Gap at charge neutrality of a Dirac cone in a hexagonal superlattice with plane group p31m

In the infinite plane, H = σ·p + U + mσz with p = −i∇ and

U = 0.4 C₁
m = 0.2 − 0.3 C₂
C₁ = sin(2x − y) − sin(x − 2y) − sin(x + y)
C₂ = cos 2x + cos 2y + cos(2x − 2y)

The coordinates are the phases of the reciprocal basis vectors b₁ and b₂, the second anticlockwise of the first, and energies are in units of ħ|b₁| times the cone's velocity. Reciprocal vectors G = (h, j) have integer entries, and |G|² = h² + hj + j². Number the bands in order as …, −1, 1, …, continuing from the bare cones. Bound Δ = min E₁(k) − max E₋₁(k).

Bounds, including those on ‖W‖ and |k| below, are rounded outwards (lower ones down, upper ones up). Percentages and bounds on Δ come from the printed numbers.

Subdivision bounds the two entries of W = U + mσz: −1.15 ≤ 0.2 + 0.4 C₁ − 0.3 C₂ ≤ 1.4 and −1.4 ≤ −0.2 + 0.4 C₁ + 0.3 C₂ ≤ 1.15. So ‖W‖ ≤ 1.4.

H has no lowest level, so a truncated matrix A gives no bound by itself. In the window |E| < 0.6, and for |k| ≤ 0.578, an omitted wave keeps a margin d = |G| − 0.578 − 1.4 − 0.6. If every d is positive, the omitted block of H − E has an inverse between ±1/d, even while W is being switched on. So by the Schur complement, with N states kept, bands −1 and 1 lie between levels N/2 and N/2 + 1 of A − R and the same levels of A + R, where R = Σ W|p⟩⟨p|W/d over the omitted states. A bound counts only if it falls inside the window. Where a coarse search puts the edges:

states | least d | E₋₁ at Γ, in A | certified | E₁ at Γ, in A | certified
14 | (√3 − 0.578) − 2 ≈ −0.85 | −0.2000 | no bound | 0.2000 | no bound
38 | (√7 − 0.578) − 2 ≈ 0.07 | −0.1660 | not both in the window | 0.1660 | not both in the window
86 | (√13 − 0.578) − 2 ≈ 1.03 | −0.1621 | [−0.1643, −0.1599] | 0.1621 | [0.1599, 0.1643]
170 | (√25 − 0.578) − 2 ≈ 2.42 | −0.16202 | [−0.16208, −0.16196] | 0.16202 | [0.16196, 0.16208]

In A, E₋₁ is too low with 14 or 38 states, and E₁ is too high with 14 or 38 states. The lattice's symmetries, with the spin turned to match and time reversed for each reflection, leave 1/6 of the zone, a quadrilateral with corners Γ = (0, 0), M = (1/2, 0), M′ = (0, 1/2) and K = (1/3, 1/3).

k | bare cones | E₋₁ | E₁
Γ | 0, 0 | [−0.163, −0.161] | [0.161, 0.163]
M | −0.50, 0.50 | [−0.458, −0.456] | [0.456, 0.458]
K | −0.58, 0.58 | [−0.521, −0.520] | [0.520, 0.521]

A is affine in k. On a triangle, the top Ritz value of A + R in the centre's states up to band −1 is convex, and so greatest at a corner. Six triangles give E₋₁ ≤ −0.116:

corners | top Ritz value there
Γ, (0, 1/4), (1/6, 1/6) | −0.116, −0.263, −0.286
Γ, (1/4, 0), (1/6, 1/6) | −0.116, −0.262, −0.286
(0, 1/4), M′, (1/6, 1/6) | −0.269, −0.449, −0.284
(1/6, 1/6), M′, K | −0.291, −0.436, −0.502
(1/6, 1/6), M, K | −0.292, −0.435, −0.502
(1/4, 0), M, (1/6, 1/6) | −0.268, −0.448, −0.284

For E₁, add to A − R a large multiple of the projector on the centre's states up to band −1. By its rank, the least eigenvalue is still at most the level that bounds E₁. That is concave, and so least at a corner. Six triangles give E₁ ≥ 0.115:

corners | least eigenvalue there
Γ, (0, 1/4), (1/6, 1/6) | 0.115, 0.263, 0.286
Γ, (1/4, 0), (1/6, 1/6) | 0.115, 0.262, 0.286
(0, 1/4), M′, (1/6, 1/6) | 0.269, 0.449, 0.284
(1/6, 1/6), M′, K | 0.291, 0.436, 0.502
(1/6, 1/6), M, K | 0.291, 0.435, 0.502
(1/4, 0), M, (1/6, 1/6) | 0.268, 0.448, 0.284

Conversely, E₋₁ ≥ −0.16208 at Γ and E₁ ≤ 0.16208 there too, so Δ ≤ 0.32416. The slack is the distance to that, as a share of its size. Now bisect the worst cell repeatedly, each half keeping its parent's bound if that is better.

triangles | max E₋₁ ≤ | min E₁ ≥ | Δ ≥ | slack | time
6 + 6 | −0.116 | 0.115 | 0.231 | 29% | 0.6 s
24 + 24 | −0.16181 | 0.16181 | 0.32362 | 0.17% | 2.6 s

So 0.32362 ≤ Δ ≤ 0.32416. Discarding the cells whose bounds rule them out puts the maximum within 0.016 of Γ and the minimum within 0.016 of Γ, up to symmetry.